Sharing the kinetic energy among the terms of the potential −10/√r + 10r^(3/2) + r⁶

In the continuum in three dimensions, H = −∇² + V(r) (ħ = 1, mass ½), with V(r) = −10/√r + 10r^(3/2) + r⁶. Bound the lowest level E for ℓ = 0, ℓ = 2 and ℓ = 4 by splitting H into three one-term problems. Errors, in brackets, are relative to the kinetic energy.

Bounds are rounded outwards (lower ones down, upper ones up), and the scaled levels ε are rounded down. Errors come from the printed numbers.

Give each term a share x of T = −∇². The lowest level of a sum is at least the sum of the lowest levels, which by scaling are 10^(4/3) ε/x^(1/3) for −10/√r, 10^(4/7) x^(3/7) ε for 10r^(3/2) and x^(3/4) ε for r⁶. Each ε is the level for coefficients of unit size. It depends on λ, where the centrifugal term is (λ² − ¼)/r². Validated node counts bound ε from below. The best shares make ⟨T⟩ equal in the pieces' own ground states. Next, λ²/r² can have its own shares y, so that a piece's kinetic part is proportional to x(−d²/dr² − 1/(4r²)) + yλ²/r², and its own λ is λ√(y/x). The best y make the pieces agree on ⟨1/r²⟩ too. Moments are uncertified, as is a piece's slack, which is its energy in the true state minus its lowest level. Errors are measured from the middle of the true level's interval.

For ℓ = 0, λ = 0.5, and the true level has −4.03944 < E < −4.03943, ⟨T⟩ ≈ 7.27 and ⟨1/r²⟩ ≈ 11.3. With ε = −0.438042, 2.70809 and 4.33859, equal shares give −13.611 + 6.304 + 1.903, or E ≥ −5.41 (19%), and ⟨T⟩ ≈ 13.6, 8.11 and 4.28. Shares 0.5409, 0.416 and 0.0431 give −11.583 + 6.932 + 0.410, or E ≥ −4.25 (2.9%), with ⟨T⟩ ≈ 7.14, 7.14 and 7.14, and ⟨1/r²⟩ ≈ 12.7, 9.87 and 8.12. With both kinds of share:
term | x | y | own λ | ε | level | ⟨1/r²⟩ | share of slack
−10/√r | 0.45 | 0.6659 | 0.60823 | −0.41207 | −11.585 | 11.4 | 50%
10r^(3/2) | 0.485 | 0.31 | 0.39974 | 2.54647 | 6.961 | 11.4 | 15%
r⁶ | 0.065 | 0.0241 | 0.30445 | 3.63327 | 0.468 | 11.4 | 35%
This sums to E ≥ −4.16 (1.7%), so y removes 43% of the error. The radial function exp(−½(r/b)²) has ⟨H⟩ ≈ 1.5/b² − 10.2277/√b + 12.7846b^(3/2) + 13.125b⁶. At b = 0.459 that is 7.120 − 15.096 + 3.976 + 0.123, so E ≤ −3.87 (2.3%). The radial function exp(−½(r/b)^1.6) has ⟨H⟩ ≈ 0.977966/b² − 9.33293/√b + 17.7698b^(3/2) + 67.2501b⁶. At b = 0.366 that is 7.30065 − 15.42686 + 3.93463 + 0.16165, so E ≤ −4.0299 (0.13%).

For ℓ = 2, λ = 2.5, and the true level has 13.2918 < E < 13.2919, ⟨T⟩ ≈ 13.7 and ⟨1/r²⟩ ≈ 1.56. With ε = −0.221506, 5.70515 and 13.3541, equal shares give −6.88 + 13.28 + 5.86, or E ≥ 12.2 (8.0%), and ⟨T⟩ ≈ 6.88, 17.1 and 13.2. Shares 0.201, 0.5 and 0.299 give −8.147 + 15.801 + 5.400, or E ≥ 13.05 (1.8%), with ⟨T⟩ ≈ 13.5, 13.5 and 13.5, and ⟨1/r²⟩ ≈ 1.73, 1.57 and 1.42. With both kinds of share:
term | x | y | own λ | ε | level | ⟨1/r²⟩
−10/√r | 0.093 | 0.239 | 4.0077 | −0.170277 | −8.0971 | 1.57
10r^(3/2) | 0.457 | 0.508 | 2.6358 | 5.89765 | 15.7166 | 1.56
r⁶ | 0.45 | 0.253 | 1.8745 | 10.2136 | 5.6116 | 1.56
This sums to E ≥ 13.231 (0.44%), so y removes 75% of the error. The radial function r² exp(−½(r/b)^2.1) has ⟨H⟩ ≈ 3.91951/b² − 7.874247/√b + 22.9356b^(3/2) + 59.9752b⁶. At b = 0.535 that is 13.6938 − 10.7654 + 8.9751 + 1.4064, so E ≤ 13.310 (0.13%).

For ℓ = 4, λ = 4.5, and the true level has 29.0215 < E < 29.0216, ⟨T⟩ ≈ 22.6 and ⟨1/r²⟩ ≈ 0.894. With ε = −0.159171, 8.45069 and 25.0415, equal shares give −4.95 + 19.67 + 10.99, or E ≥ 25.7 (15%), and ⟨T⟩ ≈ 4.95, 25.3 and 24.7. Shares 0.107, 0.409 and 0.484 give −7.223 + 21.474 + 14.531, or E ≥ 28.78 (1.1%), with ⟨T⟩ ≈ 22.5, 22.5 and 22.5, and ⟨1/r²⟩ ≈ 0.977, 0.919 and 0.855. With both kinds of share:
term | x | y | own λ | ε | level | ⟨1/r²⟩
−10/√r | 0.037 | 0.123 | 8.2047 | −0.110695 | −7.15694 | 0.891
10r^(3/2) | 0.31 | 0.432 | 5.3122 | 9.52151 | 21.48555 | 0.895
r⁶ | 0.653 | 0.445 | 3.7148 | 20.1735 | 14.65434 | 0.895
This sums to E ≥ 28.982 (0.18%), so y removes 84% of the error. The radial function r⁴ exp(−½(r/b)^2.3) has ⟨H⟩ ≈ 7.87265/b² − 7.32633/√b + 27.1073b^(3/2) + 87.1521b⁶. At b = 0.59 that is 22.6161 − 9.5381 + 12.2847 + 3.6761, so E ≤ 29.039 (0.077%).